Lattice gas on a chain with the infinite-range repulsion 81(2/3)ʳ, altered at short range

Each site of an infinite chain holds at most one classical particle, and every pair at distance r costs V(r) = 81(2/3)ʳ, except that V(4) = 24. Bound the least energy per site, E₀, over all configurations of density θ = 1/5, 4/11, 3/5 or 3/4.

Bounds, including those on the terms of a sum, are rounded outwards (lower ones down, upper ones up) after allowing for numerical error, so even a round value can move by one in the last place. Gaps come from the printed bounds.

Number the particles along the chain. The distance from one to its k-th successor is an integer with mean k/θ. If a potential U is convex, Jensen's inequality says that it costs least when that distance takes only the two nearest integers. Summing over k gives Hubbard's lower bound.

Here V = 54, 36, 24, 24, 32/3, 64/9, … is not convex, as its second difference is −40/3 at r = 4. The greatest convex U below V differs from it in U(4) = 52/3.

Another bound treats distances below R exactly, by a linear program over the frequencies of R-site windows. The positive tail can be dropped, or kept as a convex potential by extending it linearly inwards. For R = 5 the extension is 224/9, 64/3, 160/9 and 128/9 at r = 1, 2, 3 and 4, which leaves 262/9, 44/3, 56/9 and 88/9 for the windows. Hubbard's bound on the convex part is then added to theirs.

At θ = 1/5, k = 1 costs at least U(5) ≥ 10.6666 per particle. Each further step in k adds 5 to the distances, and all those terms add at least 1.6176. The sum, times θ, gives E₀ ≥ 2.4568. Particles at ⌊k/θ⌋ repeat 10000 and have just these distances, at all of which U = V, so they are a ground state, and the same series, rounded up, gives E₀ ≤ 2.4569.

At θ = 4/11, k = 1 to 4 cost at least (U(2) + 3U(3))/4 = 27, (U(5) + U(6))/2 ≥ 8.8888, (3U(8) + U(9))/4 ≥ 2.8971 and U(11) ≥ 0.9364 per particle. Each further 4 in k adds 11 to the distances, and all those terms add at least 0.4646. The sum, times θ, gives E₀ ≥ 14.613. Particles at ⌊k/θ⌋ repeat 10100100100 and have just these distances, at all of which U = V, so they are a ground state, and the same series, rounded up, gives E₀ ≤ 14.614.

At θ = 3/5, k = 1 to 3 cost at least (U(1) + 2U(2))/3 = 42, (2U(3) + U(4))/3 ≥ 21.7777 and U(5) ≥ 10.6666 per particle. Each further 3 in k adds 5 to the distances, and all those terms add at least 11.2227. The sum, times θ, gives E₀ ≥ 51.400. The most even pattern, 11010 repeated, has E ≤ 52.734. No period of up to 18 sites does better. So Hubbard's bound leaves a gap of 2.5% of that energy. The table gives the lower bounds from windows, with their gaps.

R | tail dropped | tail kept
5 | 39.600 (25%) | 52.733 (0.0019%)
6 | 45.999 (13%) | 52.733 (0.0019%)
8 | 49.318 (6.5%) | 52.733 (0.0019%)
10 | 51.004 (3.3%) | 52.733 (0.0019%)

So 52.733 ≤ E₀ ≤ 52.734, which meet to within rounding.

At θ = 3/4, k = 1 to 3 cost at least (2U(1) + U(2))/3 = 48, (U(2) + 2U(3))/3 = 28 and U(4) ≥ 17.333 per particle. Each further 3 in k adds 4 to the distances, and all those terms add at least 22.646. The sum, times θ, gives E₀ ≥ 86.984. The most even pattern, 1110 repeated, has E ≤ 91.985. Repeating 11110110 does better, with E ≤ 90.332. So Hubbard's bound leaves a gap of 3.7%.

R | tail dropped | tail kept
5 | 72.000 (20%) | 90.317 (0.017%)
6 | 78.333 (13%) | 90.317 (0.017%)
8 | 84.592 (6.4%) | 90.317 (0.017%)
10 | 88.016 (2.6%) | 90.317 (0.017%)

So 90.317 ≤ E₀ ≤ 90.332.

The linear programs took 0.3 s.